Gap at charge neutrality of a Dirac cone in a rectangular superlattice with plane group pg

In the infinite plane, H = σ·p + U + mσz with p = −i∇ and

U = −0.2 C₃
m = 0.2 + 0.3 C₁ − 0.3 C₂
C₁ = cos x
C₂ = sin x cos y
C₃ = sin 2y

The coordinates are the phases of the reciprocal basis vectors b₁ and b₂, the second anticlockwise of the first, and energies are in units of ħ|b₁| times the cone's velocity. Reciprocal vectors G = (h, j) have integer entries, and |G|² = h² + 0.75j². Number the bands in order as …, −1, 1, …, continuing from the bare cones. Bound Δ = min E₁(k) − max E₋₁(k). Γ is the point k = 0.

Bounds, including those on ‖W‖ and |k| below, are rounded outwards (lower ones down, upper ones up). Percentages and bounds on Δ come from the printed numbers.

Subdivision bounds the two entries of W = U + mσz: −0.38 ≤ 0.2 + 0.3 C₁ − 0.3 C₂ − 0.2 C₃ ≤ 0.78 and −0.78 ≤ −0.2 − 0.3 C₁ + 0.3 C₂ − 0.2 C₃ ≤ 0.38. So ‖W‖ ≤ 0.78.

H has no lowest level, so a truncated matrix A gives no bound by itself. In the window |E| < 0.65, and for |k| ≤ 0.662, an omitted wave keeps a margin d = |G| − 0.662 − 0.78 − 0.65. If every d is positive, the omitted block of H − E has an inverse between ±1/d, even while W is being switched on. So by the Schur complement, with N states kept, bands −1 and 1 lie between levels N/2 and N/2 + 1 of A − R and the same levels of A + R, where R = Σ W|p⟩⟨p|W/d over the omitted states. A bound counts only if it falls inside the window. Where a coarse search puts the edges:

states | least d | E₋₁ at (0, 0), in A | certified | E₁ at (0, 0), in A | certified
18 | (√3 − 0.662) − 1.43 ≈ −0.36 | −0.1783 | no bound | 0.1783 | no bound
42 | (√6.75 − 0.662) − 1.43 ≈ 0.51 | −0.17654 | [−0.17688, −0.17619] | 0.17654 | [0.17619, 0.17688]
94 | (√13 − 0.662) − 1.43 ≈ 1.51 | −0.17653 | [−0.17654, −0.17653] | 0.17653 | [0.17653, 0.17654]

In A, E₋₁ is too low with 18 states, and E₁ is too high with 18 states. The lattice's symmetries, with the spin turned to match and time reversed for each reflection, leave 1/2 of the zone, a quadrilateral with corners X = (1/2, 0), X′ = (−1/2, 0), S = (1/2, 1/2) and S′ = (−1/2, 1/2).

k | bare cones | E₋₁ | E₁
(0, 0) | 0, 0 | [−0.177, −0.176] | [0.176, 0.177]
(0, 1/2) | −0.43, 0.43 | [−0.463, −0.462] | [0.462, 0.463]
X | −0.50, 0.50 | [−0.387, −0.386] | [0.386, 0.387]
S | −0.66, 0.66 | [−0.565, −0.564] | [0.564, 0.565]

A is affine in k. On a triangle, the top Ritz value of A + R in the centre's states up to band −1 is convex, and so greatest at a corner. Six triangles give E₋₁ ≤ −0.127:

corners | top Ritz value there
(−1/4, 0), X′, (−1/4, 1/8) | −0.272, −0.378, −0.284
(0, 0), (−1/4, 0), (−1/4, 1/8) | −0.131, −0.268, −0.284
(0, 0), (−1/4, 1/8), (0, 1/4) | −0.141, −0.262, −0.245
(0, 1/4), X′, S′ | −0.184, −0.322, −0.520
X, (0, 0), (0, 1/4) | −0.328, −0.127, −0.190
X, S, S′ | −0.220, −0.493, −0.198

For E₁, add to A − R a large multiple of the projector on the centre's states up to band −1. By its rank, the least eigenvalue is still at most the level that bounds E₁. That is concave, and so least at a corner. Six triangles give E₁ ≥ 0.127:

corners | least eigenvalue there
(−1/4, 0), X′, (−1/4, 1/8) | 0.272, 0.378, 0.284
(0, 0), (−1/4, 0), (−1/4, 1/8) | 0.131, 0.267, 0.284
(0, 0), (−1/4, 1/8), (0, 1/4) | 0.141, 0.261, 0.245
(0, 1/4), X′, S′ | 0.183, 0.322, 0.519
X, (0, 0), (0, 1/4) | 0.328, 0.127, 0.189
X, S, S′ | 0.218, 0.491, 0.193

Conversely, E₋₁ ≥ −0.176537 at Γ and E₁ ≤ 0.176537 there too, so Δ ≤ 0.353074. The slack is the distance to that, as a share of its size. Now bisect the worst cell repeatedly, each half keeping its parent's bound if that is better.

triangles | max E₋₁ ≤ | min E₁ ≥ | Δ ≥ | slack | time
6 + 6 | −0.127 | 0.127 | 0.254 | 28% | 0.2 s
24 + 24 | −0.1724 | 0.1723 | 0.3447 | 2.4% | 0.8 s
100 + 100 | −0.176531 | 0.176531 | 0.353062 | 0.0034% | 3.1 s

So 0.353062 ≤ Δ ≤ 0.353074. Discarding the cells whose bounds rule them out puts the maximum within 0.0043 of Γ and the minimum within 0.0043 of Γ, up to symmetry.